Order of two Bloch levels at X in a simple cubic lattice with space group Pm3̄n

A particle in the infinite continuum has H = −∇² + V, with

V = 1.5 C₁ + 3 C₂
C₁ = cos 2x cos y − cos 2x cos z + cyclic
C₂ = cos 2x cos y cos z + cyclic

Lengths are in units of a/2π and energies of (2πħ/a)²/2m, for a cube of side a. Reciprocal vectors G = (h, j, l) have integer entries, and |G|² = h² + j² + l².

At Bloch vector k = (1/2, 0, 0), sector A is even under (x, y, z) → (x, y, −z), and odd under (−x, y, z) and (x, −y, z). Sector B is even under (−x, y, z) and (x, y, −z), and odd under (x, −y, z). Bound their lowest levels, E_A and E_B, and Δ = E_B − E_A. “+ cyclic” adds the two images, under x → y → z → x, of all the terms before it in its sum.

Bounds are rounded outwards (lower ones down, upper ones up), and each term in a sum's upper bound is rounded up. Percentages and bounds on Δ come from the printed numbers.

Term by term V ≥ −(1.5×6 + 3×3) = −18, and subdividing the cell proves V ≥ v = −4.51.

Sector A has symmetrized waves of kinetic energy 1.25, 2.25, 3.25, …, of which 17 are needed.

function | kinetic energy t | mean square
f₁ = sin(x/2) sin y | 1.25 | 1/4
f₂ = sin(x/2) sin y cos z | 2.25 | 1/8
f₃ = sin(3x/2) sin y | 3.25 | 1/4
f₄ = sin(3x/2) sin y cos z | 4.25 | 1/8
f₅ = sin(x/2) sin y cos 2z | 5.25 | 1/8
f₆ = sin(3x/2) sin 2y | 6.25 | 1/4
f₇ = sin(3x/2) sin 2y cos z | 7.25 | 1/8
f₈ = sin(3x/2) sin y cos 2z | 7.25 | 1/8
f₉ = sin(5x/2) sin y cos z | 8.25 | 1/8
f₁₀ = sin(x/2) sin 2y cos 2z | 8.25 | 1/8
f₁₁ = sin(x/2) sin 3y | 9.25 | 1/4
f₁₂ = sin(5x/2) sin 2y | 10.25 | 1/4
f₁₃ = sin(3x/2) sin 2y cos 2z | 10.25 | 1/8
f₁₄ = sin(x/2) sin 3y cos z | 10.25 | 1/8
f₁₅ = sin(5x/2) sin 2y cos z | 11.25 | 1/8
f₁₆ = sin(3x/2) sin 3y | 11.25 | 1/4
f₁₇ = sin(3x/2) sin 3y cos z | 12.25 | 1/8

C₁f₁ = −(1/4) f₁ − (1/2) f₂ + (1/4) f₃ + (1/2) f₄ − (1/2) f₅ − (1/4) f₆ + (1/2) f₈ − (1/2) f₉ − (1/2) f₁₀ + (1/4) f₁₁ + (1/4) f₁₂ + (1/2) f₁₄ − (1/4) f₁₆
C₂f₁ = (1/4) f₂ − (1/4) f₄ − (1/4) f₇ − (1/4) f₁₀ + (1/4) f₁₃ − (1/4) f₁₄ + (1/4) f₁₅ + (1/4) f₁₇
Vf₁ = −0.375 f₁ + 0.375 f₃ − 0.75 f₅ − 0.375 f₆ − 0.75 f₇ + 0.75 f₈ − 0.75 f₉ − 1.5 f₁₀ + 0.375 f₁₁ + 0.375 f₁₂ + 0.75 f₁₃ + 0.75 f₁₅ − 0.375 f₁₆ + 0.75 f₁₇

So f₁ has energy θ = 1.25 − 0.375 = 0.875, and squared couplings (after normalization) w₃ = 0.375² = 0.140625, w₅ = 0.75²/2 = 0.28125, w₆ = 0.375² = 0.140625, w₇ = 0.75²/2 = 0.28125, w₈ = 0.75²/2 = 0.28125, w₉ = 0.75²/2 = 0.28125, w₁₀ = 1.5²/2 = 1.125, w₁₁ = 0.375² = 0.140625, w₁₂ = 0.375² = 0.140625, w₁₃ = 0.75²/2 = 0.28125, w₁₅ = 0.75²/2 = 0.28125, w₁₆ = 0.375² = 0.140625 and w₁₇ = 0.75²/2 = 0.28125. W = V − v is nonnegative with mean 4.135 in f₁, so Cauchy–Schwarz gives W ≥ |Wf₁⟩⟨Wf₁|/⟨f₁, Wf₁⟩ (Aronszajn). This rank-one term lifts the lowest level of −∇² + v from −3.26 to at least E, for any E between that and the next level, −2.26, at which Σ w/(t + v − E) ≤ 4.135²/(E + 3.26) − 4.135. At E = −2.27 the left side is 0.140625/1.01 + 0.28125/3.01 + 0.140625/4.01 + 0.5625/5.01 + 1.40625/6.01 + 0.140625/7.01 + 0.421875/8.01 + 0.421875/9.01 + 0.28125/10.01 ≤ 0.140 + 0.094 + 0.036 + 0.113 + 0.234 + 0.021 + 0.053 + 0.047 + 0.029 = 0.767 and the right is at least 13.135, so E_A ≥ −2.27. V averages 0 in f₁₀, so f₁ + u f₁₀ has energy (0.875 − 1.5 u + 4.125 u²)/(1 + 0.5 u²), and u = 0.2 gives E_A ≤ 0.73.

Sector B starts at t = 1.25, 2.25, 3.25, …, of which 17 are needed.

function | t | mean square
g₁ = cos(x/2) sin y | 1.25 | 1/4
g₂ = cos(x/2) sin y cos z | 2.25 | 1/8
g₃ = cos(3x/2) sin y | 3.25 | 1/4
g₄ = cos(3x/2) sin y cos z | 4.25 | 1/8
g₅ = cos(x/2) sin y cos 2z | 5.25 | 1/8
g₆ = cos(3x/2) sin 2y | 6.25 | 1/4
g₇ = cos(3x/2) sin 2y cos z | 7.25 | 1/8
g₈ = cos(3x/2) sin y cos 2z | 7.25 | 1/8
g₉ = cos(5x/2) sin y cos z | 8.25 | 1/8
g₁₀ = cos(x/2) sin 2y cos 2z | 8.25 | 1/8
g₁₁ = cos(x/2) sin 3y | 9.25 | 1/4
g₁₂ = cos(5x/2) sin 2y | 10.25 | 1/4
g₁₃ = cos(3x/2) sin 2y cos 2z | 10.25 | 1/8
g₁₄ = cos(x/2) sin 3y cos z | 10.25 | 1/8
g₁₅ = cos(5x/2) sin 2y cos z | 11.25 | 1/8
g₁₆ = cos(3x/2) sin 3y | 11.25 | 1/4
g₁₇ = cos(3x/2) sin 3y cos z | 12.25 | 1/8

C₁g₁ = (1/4) g₁ − (1/2) g₂ + (1/4) g₃ − (1/2) g₄ + (1/2) g₅ + (1/4) g₆ + (1/2) g₈ − (1/2) g₉ − (1/2) g₁₀ − (1/4) g₁₁ + (1/4) g₁₂ + (1/2) g₁₄ − (1/4) g₁₆
C₂g₁ = −(1/4) g₂ − (1/4) g₄ + (1/4) g₇ + (1/4) g₁₀ + (1/4) g₁₃ + (1/4) g₁₄ + (1/4) g₁₅ + (1/4) g₁₇
Vg₁ = 0.375 g₁ − 1.5 g₂ + 0.375 g₃ − 1.5 g₄ + 0.75 g₅ + 0.375 g₆ + 0.75 g₇ + 0.75 g₈ − 0.75 g₉ − 0.375 g₁₁ + 0.375 g₁₂ + 0.75 g₁₃ + 1.5 g₁₄ + 0.75 g₁₅ − 0.375 g₁₆ + 0.75 g₁₇

Here θ = 1.25 + 0.375 = 1.625, and w₂ = 1.5²/2 = 1.125, w₃ = 0.375² = 0.140625, w₄ = 1.5²/2 = 1.125, w₅ = 0.75²/2 = 0.28125, w₆ = 0.375² = 0.140625, w₇ = 0.75²/2 = 0.28125, w₈ = 0.75²/2 = 0.28125, w₉ = 0.75²/2 = 0.28125, w₁₁ = 0.375² = 0.140625, w₁₂ = 0.375² = 0.140625, w₁₃ = 0.75²/2 = 0.28125, w₁₄ = 1.5²/2 = 1.125, w₁₅ = 0.75²/2 = 0.28125, w₁₆ = 0.375² = 0.140625 and w₁₇ = 0.75²/2 = 0.28125. Now W has mean 4.885, and E = −2.32 lies between −3.26 and −2.26. The sum is 1.125/0.06 + 0.140625/1.06 + 1.125/2.06 + 0.28125/3.06 + 0.140625/4.06 + 0.5625/5.06 + 0.28125/6.06 + 0.140625/7.06 + 1.546875/8.06 + 0.421875/9.06 + 0.28125/10.06 ≤ 18.750 + 0.133 + 0.547 + 0.092 + 0.035 + 0.112 + 0.047 + 0.020 + 0.192 + 0.047 + 0.028 = 20.003, against 4.885²/0.94 − 4.885 ≥ 20.501, so E_B ≥ −2.32. V averages 0.75 in g₂, so g₁ + u g₂ has energy (1.625 − 1.5 u + 1.5 u²)/(1 + 0.5 u²), and u = 0.77 gives E_B ≤ 1.05.

So far −3.05 ≤ Δ ≤ 3.32, which leaves the order open. Now let P project on a sector's n functions of least kinetic energy, listed above or not. Ritz's upper bound ignores the rest. Schur's lower bound keeps the couplings to them, but lowers V to −4.51 among them. Aronszajn's lowers W = V + 4.51 ≥ 0 to WP(PWP)⁻¹PW, and also bounds the second level, which Temple's inequality needs.

sector | n | Ritz (upper) | Schur | Aronszajn | Temple | (upper − best lower)/splitting | time
A | 1 | 0.88 | −2.27 | −2.27 | no bound | 1850% | 5 ms
A | 3 | 0.82 | −0.76 | −0.47 | no bound | 758% | 5 ms
A | 7 | 0.73 | −0.18 | −0.01 | no bound | 435% | 5 ms
A | 18 | 0.399 | 0.312 | 0.318 | −1.240 | 48% | 6 ms
A | 41 | 0.354 | 0.341 | 0.341 | −0.012 | 7.6% | 10 ms
A | 93 | 0.34432 | 0.34417 | 0.34417 | 0.33612 | 0.088% | 27 ms
A | 205 | 0.34419117 | 0.34419062 | 0.34419061 | 0.34413700 | 0.00032% | 0.1 s
B | 1 | 1.63 | −2.63 | −2.32 | no bound | 2320% | 5 ms
B | 3 | 1.04 | −0.97 | −0.58 | no bound | 951% | 5 ms
B | 7 | 0.90 | −0.04 | 0.18 | −4.88 | 423% | 5 ms
B | 18 | 0.60 | 0.45 | 0.47 | −0.30 | 76% | 10 ms
B | 41 | 0.5219 | 0.5121 | 0.5127 | 0.3962 | 5.4% | 11 ms
B | 93 | 0.51469 | 0.51442 | 0.51443 | 0.50883 | 0.15% | 33 ms
B | 205 | 0.5144626 | 0.5144613 | 0.5144613 | 0.5144129 | 0.00076% | 0.1 s

Hence 0.17027013 ≤ Δ ≤ 0.17027198, and A is lower. Among all the levels at this k (uncertified), E_A is shared by bands 7 and 8 and E_B is shared by bands 9 and 10.

First-order perturbation theory gives Δ = 0.75. Second order gives 0.875 − 0.140625/2 − 0.28125/4 − 0.140625/5 − 0.5625/6 − 1.40625/7 − 0.140625/8 − 0.421875/9 − 0.421875/10 − 0.28125/11 ≈ 0.279 for A, which is provably too low, by about 38% of |Δ|. For B it gives 1.625 − 1.125/1 − 0.140625/2 − 1.125/3 − 0.28125/4 − 0.140625/5 − 0.5625/6 − 0.28125/7 − 0.140625/8 − 1.546875/9 − 0.421875/10 − 0.28125/11 ≈ −0.435, which is provably too low, by about 558% of |Δ|.

Against E_B ≈ 0.514, at n = 7 the Ritz value, 0.897, is 0.383 too high and the Schur bound, −0.035, is 0.549 too low. The omitted part of the state has mean kinetic energy 8.5 and mean potential −0.01 (uncertified), where the bound assumes −4.51. Giving every omitted function the least of their kinetic energies, 6.25, makes the Schur bound −0.707, which multiplies its error by 2.2. Using the floor −18 instead makes the Schur bound −11.824, which multiplies its error by 22.